Relaxation rate of a birth–death process with self-repressed production

A count n = 0, 1, 2, … rises by one at rate b(n) = 0.1n(n − 1) + 20/(n + 1) (pairwise autocatalysis + self-repressed production) and falls by one at rate d(n) = 0.25n + 0.25n(n − 1) (decay + pairwise competition). Bound the generator's gap Δ, with no cut-off on n.

Bounds are rounded outwards (lower ones down, upper ones up), and the constant B in Hardy's inequality is rounded up. Percentages come from the printed bounds.

For any observable f, the differences f(n+1) − f(n) decay under a tridiagonal matrix whose row n is −d(n), a(n) = b(n) + d(n+1), −b(n+1). Constants drop out, so its lowest level is Δ. A positive trial vector with successive ratios v(n) gives Chen's Barta-type bound Δ ≥ inf κ(n), κ = a(n) − d(n)/v(n−1) − b(n+1)v(n).
With v = 1, κ = (6n³ + 23n² + 27n + 410)/[20(n + 1)(n + 2)], and runs 10.25, 233/60, 151/60, 2.15, 127/60, 187/84, 2.41, …. Its least value is at n = 4, so Δ ≥ 127/60.

From π(n+1)/π(n) = b(n)/d(n+1), the equilibrium π runs 0.000079, 0.0063, 0.063, 0.193, 0.271, 0.225, 0.134, 0.064, 0.027, 0.010, 0.0038, …, with median 4. Hardy's inequality gives Δ ≥ 1/(4B), where B is the largest product of a tail's probability and the resistance Σ1/(πb) between it and the median. From the unrounded π, the largest on each side are 0.2633 × 0.9229 for n ≤ 3 and 0.2404 × 1.542 for n ≥ 6. So Δ ≥ 1/(4 × 0.371) ≥ 0.673.

To force κ ≥ x, take p(n) = b(n+1)v(n) from the pivots p(n) = a(n) − x − b(n)d(n)/p(n−1). Long values of b, d and a are shown to five digits, but used unrounded:
n | b | d | a | p at x = 2.31, rounded down | at 2.32, up
0 | 20 | 0 | 20.25 | 17.94 | 17.93
1 | 10 | 0.25 | 11 | 8.55 | 8.541
2 | 103/15 | 1 | 547/60 | 6.003 | 5.993
3 | 5.6 | 2.25 | 9.6 | 5.191 | 5.178
4 | 5.2 | 4 | 11.45 | 5.133 | 5.114
5 | 16/3 | 6.25 | 43/3 | 5.529 | 5.496
6 | 41/7 | 9 | 507/28 | 6.262 | 6.196
7 | 6.7 | 12.25 | 22.7 | 7.283 | 7.134
8 | 352/45 | 16 | 5053/180 | 8.577 | 8.209
9 | 9.2 | 20.25 | 34.2 | 10.16 | 9.186
10 | 119/11 | 25 | 1807/44 | 12.13 | 9.307
11 | 38/3 | 30.25 | 146/3 | 14.76 | 5.177
12 | 958/65 | 36 | 56.988 | – | −47.82
As p(11) ≥ b(12), continue with v = 1. Then κ(12 + j) − 2.31 ≥ (15j³ + 482j² + 4809j + 15014)/[50(j + 13)(j + 14)] ≥ 0, so Δ ≥ 2.31. The pivot −47.82 shows that a finite block has a level at or below 2.32, so Δ ≤ 2.32.

The same two tests, with x optimized:
pivots kept | tail v | Δ ≥ | Δ ≤ | width over the best upper bound | seconds
3 | 1 | 2.11 | 7.21 | 221% | 0.07
5 | 1 | 2.21 | 3.89 | 73% | 0.06
8 | 1 | 2.274 | 2.55 | 12% | 0.08
11 | 1 | 2.3083 | 2.336 | 1.2% | 0.07
14 | 1 | 2.31173 | 2.3137 | 0.085% | 0.08
16 | 1 | 2.31193 | 2.31223 | 0.013% | 0.06
19 | 1 | 2.31196 | 2.31199 | 0.0013% | 0.07

So 2.31196 ≤ Δ ≤ 2.31199, a width of 0.0013% of the upper bound. Hardy reaches 29% of that bound, and v = 1 reaches 92%. The test function n has ⟨b⟩/Var n ≈ 5.78/2.49, about 1.00 times that bound (uncertified).